Closed-form bounds for a C₂₄H₁₆ hydrocarbon with five hexagons in the Hubbard model

The molecule is C₂₄H₁₆, with the SMILES C=C1C2=CC=CC=C2C2=CC=CC3=C2C1=CC=C3C1=CC=CC=C1. Its 24 carbons, numbered in that order, have one π orbital each, and the 28 bonds are 1–2–…–24, 2–15, 3–8, 9–14, 13–18 and 19–24. The Hamiltonian is H = −t Σ hᵢⱼ + U Σ nᵢ↑nᵢ↓, where hᵢⱼ = Σσ (c†ᵢσ cⱼσ + h.c.) hops along a bond. Here t = 1 and U = 4, so energies are in units of t.

We bracket E₀, the lowest energy of this finite lattice model with 24 π electrons, from the bond graph and its spectrum. Working figures are rounded, while bounds come from interval arithmetic.

Bounds are rounded outwards (lower ones down, upper ones up), and working figures to the nearest. Gaps and percentages come from the printed bounds, and a percentage after “at least” is rounded down.

The graph is bipartite, with the 12 atoms 1, 3, 5, 7, 9, 11, 13, 15, 17, 19, 21 and 23 on one sublattice and 12 on the other, so by Lieb's theorem the ground state has spin 0. Its adjacency matrix A has no zero eigenvalues, and the eigenvalues are ±x, where y = x² solves y¹² − 28y¹¹ + 337y¹⁰ − … + 144 = 0. So x = 2.5766, 2.2443, 1.9830, 1.8239, 1.5860, 1.2918, 1.1875, 1 (twice), 0.8288, 0.8134 and 0.3498. Dropping the repulsion gives E₀ ≥ −2Σx ≥ −33.371.

Langer and Mattis's bound splits H − 24 by spin, into two copies of Tσ + Σsᵢ(nᵢσ − ½), where Tσ is one spin's hopping and sᵢ = 2nᵢ,−σ − 1 = ±1 is conserved. With s the diagonal matrix of those signs, each is at least −½tr√(A² + 1 − (As + sA)). Changing sign on one sublattice reverses only the last term, so by concavity it can be dropped:
E₀ ≥ 24 − tr√(A² + 1) ≈ 24 − 2(2.7639 + 2.4570 + 2.2209 + 2.0801 + 1.8749 + 1.6336 + 1.5525 + 2×1.4142 + 1.2988 + 1.2890 + 1.0594) = −18.1170, and the certified bound is E₀ ≥ −18.118.

Counting closed walks avoids the eigenvalues. From tr A² = 56, Jensen's inequality gives E₀ ≥ 24 − 24√(7/3 + 1) ≥ −19.818. The graph has 28 bonds, 41 two-bond paths, 62 three-bond paths, nine three-armed stars and five 6-cycles, so tr A⁴ = 2×28 + 4×41 = 220 and tr A⁶ = 2×28 + 12×41 + 6×62 + 12×9 + 12×5 = 1088. The Gauss rule with these moments of y = x² has nodes at the roots of 134y² − 862y + 783, 1.0946 and 5.3382, with weights 16.9943 and 7.0057. It can only overestimate √(y + 1), whose fourth derivative is negative, so E₀ ≥ −18.233, which recovers 93% of the 1.700 that Jensen lost.

For upper bounds, let the two spins fill the negative levels of −A with opposite staggered potentials ±Δ. At Δ = 1.5, with ω = √(x² + Δ²), each eigenvalue ±x contributes −x²/ω to the hopping energy and Δ/ω to the total staggered moment.

x | eigenvalues | ω | x²/ω | Δ/ω
2.5766 | 2 | 2.9814 | 2.2268 | 0.5031
2.2443 | 2 | 2.6994 | 1.8659 | 0.5557
1.9830 | 2 | 2.4864 | 1.5815 | 0.6033
1.8239 | 2 | 2.3615 | 1.4087 | 0.6352
1.5860 | 2 | 2.1830 | 1.1523 | 0.6871
1.2918 | 2 | 1.9796 | 0.8430 | 0.7577
1.1875 | 2 | 1.9132 | 0.7371 | 0.7840
1.0000 | 4 | 1.8028 | 0.5547 | 0.8320
0.8288 | 2 | 1.7137 | 0.4008 | 0.8753
0.8134 | 2 | 1.7063 | 0.3878 | 0.8791
0.3498 | 2 | 1.5402 | 0.0794 | 0.9739

The hopping energy is −23.5854, and the moment per atom is m = 0.74320. Each atom's double occupancy is (1 − mᵢ²)/4, and uneven moments only lower the total, so this spin-density wave's repulsion is at most 24(1 − m²) ≈ 10.7437, and E₀ ≤ −12.841. A self-consistent unrestricted determinant reaches −12.890, with |n↑ − n↓| = 0.88 (1), 0.77 (10, 12), 0.76 (4, 5, 6, 7, 11, 16, 17, 20, 21, 22, 23, 24), 0.68 (2, 3, 8, 9, 15, 18, 19) and 0.67 (13, 14) on the atoms in brackets.

A product of singlets puts the six-electron ground state on the hexagons {3, 4, 5, 6, 7, 8}, {9, 10, 11, 12, 13, 14} and {19, 20, 21, 22, 23, 24} (at most −3.6687 each) and the two-electron one on 1–2, 15–16 and 17–18 (2 − √8 = −0.8284 each). The other seven bonds average to zero, so E₀ ≤ −13.491.

With the product of singlets, −18.118 ≤ E₀ ≤ −13.491, a gap of 34% of that state's binding energy from separate atoms. A matrix-product state of bond dimension 200 reaches −15.727, so at least 48% of that gap is on the upper side. Redoing the closed-form constructions at other U, with Δ retuned (to 0, the free determinant, for U ≤ 2), gives:

U | E₀ ≥ | ≤ spin-density wave | ≤ product of singlets | gap to the best of these
0.5 | −30.548 | −30.370 | −27.122 | 0.59%
1 | −28.060 | −27.370 | −24.487 | 2.5%
2 | −23.932 | −21.370 | −19.936 | 12%
8 | −11.755 | −6.834 | −7.560 | 55%
16 | −6.626 | −3.478 | −3.919 | 69%